Thermal correlation of the spin-½ XXZ model on the orthogonal-dimer chain at T = 16

The infinite orthogonal-dimer chain has sites A, B, C and D in each cell (x). With a bare letter meaning cell 0, the bonds of type 1 are the translates of A–B, A–C, B–D and C–D; those of type 2 are the translates of A–D(−1) and B–C. Each site has Pauli matrices X, Y, Z, and H is the sum of XᵢXⱼ + YᵢYⱼ + 4 ZᵢZⱼ over bonds of type 1 and (1/4) XᵢXⱼ + (1/4) YᵢYⱼ + ZᵢZⱼ over bonds of type 2. Bound ⟨Z₁Z₂⟩, where spin 1 is on A and spin 2 is on B, in any equilibrium state at temperature T = 16 that has all of H's symmetries.

Bounds are rounded outwards (lower ones down, upper ones up), unless marked "about". Gaps come from the printed numbers.

In equilibrium no local operator a can lower the free energy, which gives the energy–entropy balance ⟨a†[H,a]⟩/T ≥ ⟨a†a⟩ ln(⟨a†a⟩/⟨aa†⟩). The right side is convex, and so at least its tangent (1 + t)⟨a†a⟩ − c⟨aa†⟩ whenever c ≥ eᵗ.

Number the nearby sites 3 = C, 4 = D(−1), 5 = D. Then [H, X₁] = −2iZ₁Y₂ + 8iY₁Z₂ − 2iZ₁Y₃ + 8iY₁Z₃ − (1/2)iZ₁Y₄ + 2iY₁Z₄ and [H, Z₁] = −2iY₁X₂ + 2iX₁Y₂ − 2iY₁X₃ + 2iX₁Y₃ − (1/2)iY₁X₄ + (1/2)iX₁Y₄, and so on. Symmetry, with complex conjugation, reduces the averages needed below to m₁ = ⟨Z₁Z₂⟩, m₂ = ⟨X₁X₂⟩, m₃ = ⟨X₂X₃⟩, m₄ = ⟨Z₂Z₃⟩, m₅ = ⟨Z₁Z₅⟩, m₆ = ⟨X₁X₄⟩, m₇ = ⟨Z₁Z₄⟩, m₈ = ⟨Z₂Z₄⟩, m₉ = ⟨X₁X₅⟩ and m₁₀ = ⟨X₂X₄⟩. Each inequality is scaled to whole numbers.

For a lower bound:
a = X₁X₂ − Y₁Y₂ has ⟨a†a⟩ = 2 + 2m₁, ⟨aa†⟩ = 2 + 2m₁ and ⟨a†[H,a]⟩ = −36m₁ − 8m₂ − m₃ − 20m₄ − 16m₅ − m₆ − 4m₇ − 4m₈, and with t = 0, c = 1 gives −36m₁ − 8m₂ − m₃ − 20m₄ − 16m₅ − m₆ − 4m₇ − 4m₈ ≥ 0.
a = X₂ + X₁ + iY₁Z₂ + iZ₁Y₂ has ⟨a†a⟩ = 4 − 4m₁ + 8m₂, ⟨aa†⟩ = 4 + 4m₁ and ⟨a†[H,a]⟩ = 24 − 52m₁ + 30m₂ − 10m₃ + 12m₄ + 16m₅ − 2m₆ − 4m₇ + 4m₈ − 8m₉ − 2m₁₀, and with t = 1, c = 11/4 gives 36 + 126m₁ − 113m₂ − 5m₃ + 6m₄ + 8m₅ − m₆ − 2m₇ + 2m₈ − 4m₉ − m₁₀ ≥ 0.
a = X₂ − X₁ − iY₁Z₂ + iZ₁Y₂ has ⟨a†a⟩ = 4 − 4m₁ − 8m₂, ⟨aa†⟩ = 4 + 4m₁ and ⟨a†[H,a]⟩ = 40 − 68m₁ − 94m₂ + 6m₃ + 12m₄ + 16m₅ − 2m₆ − 4m₇ + 4m₈ + 8m₉ + 2m₁₀, and with t = 1, c = 11/4 gives 44 + 118m₁ + 81m₂ + 3m₃ + 6m₄ + 8m₅ − m₆ − 2m₇ + 2m₈ + 4m₉ + m₁₀ ≥ 0.
Added with weights 3, 4, 6, these make 408 + 1104m₁ + 10m₂ − 5m₃ + 32m₅ − 13m₆ − 32m₇ + 8m₈ + 8m₉ + 2m₁₀ ≥ 0. As no m exceeds 1 in size, m₁ ≥ −259/552, about −0.469.

For an upper bound:
a = X₁X₂ + Y₁Y₂ has ⟨a†a⟩ = 2 − 2m₁, ⟨aa†⟩ = 2 − 2m₁ and ⟨a†[H,a]⟩ = −28m₁ − 8m₂ − m₃ + 12m₄ + 16m₅ − m₆ − 4m₇ + 4m₈, and with t = 0, c = 1 gives −28m₁ − 8m₂ − m₃ + 12m₄ + 16m₅ − m₆ − 4m₇ + 4m₈ ≥ 0.
a = X₂ + X₁ − iY₁Z₂ − iZ₁Y₂ has ⟨a†a⟩ = 4 + 4m₁, ⟨aa†⟩ = 4 − 4m₁ + 8m₂ and ⟨a†[H,a]⟩ = −24 − 60m₁ − 16m₂ − 2m₃ − 20m₄ − 16m₅ − 2m₆ − 4m₇ − 4m₈, and with t = 0, c = 1 gives −12 − 94m₁ + 56m₂ − m₃ − 10m₄ − 8m₅ − m₆ − 2m₇ − 2m₈ ≥ 0.
a = X₂ − X₁ + iY₁Z₂ − iZ₁Y₂ has ⟨a†a⟩ = 4 + 4m₁, ⟨aa†⟩ = 4 − 4m₁ − 8m₂ and ⟨a†[H,a]⟩ = −40 − 76m₁ − 16m₂ − 2m₃ − 20m₄ − 16m₅ − 2m₆ − 4m₇ − 4m₈, and with t = −1/8, c = 23/26 gives −256 − 1226m₁ − 840m₂ − 13m₃ − 130m₄ − 104m₅ − 13m₆ − 26m₇ − 26m₈ ≥ 0.
Added with weights 15, 17, 1, these make −460 − 3244m₁ − 8m₂ − 45m₃ − 120m₄ − 45m₆ − 120m₇ ≥ 0. As no m exceeds 1 in size, m₁ ≤ −61/1622, about −0.038.

Imposing this for every a on k connected sites, at 12 equally spaced t up to ±0.6875, with stationarity and positive density matrices on k + 1 sites, is a semidefinite program. Gaps are relative to the size of a 14-site cluster's uncertified −0.25.
k | shapes of k sites | unknown averages | m₁ ≥ | m₁ ≤ | gap | time
1 | 2 | 6 | −1.000 | 0.252 | 501% | 0.1 s
2 | 3 | 10 | −0.401 | −0.151 | 100% | 0.3 s
3 | 3 | 60 | −0.287 | −0.205 | 33% | 2 s

At k = 3, the range is [−1.000, 1.000] without the balance inequalities, [−0.896, −0.205] with only the negative t, [−0.288, −0.159] with only the positive t, and [−0.307, −0.201] with four t up to ±0.5625. Leaving out stationarity changes neither end by as much as 0.001. At other temperatures, with the t spaced to suit, it is [−0.064, −0.060] at T = 64, [−0.130, −0.115] at T = 32, [−0.654, −0.338] at T = 8 and [−0.947, −0.565] at T = 4.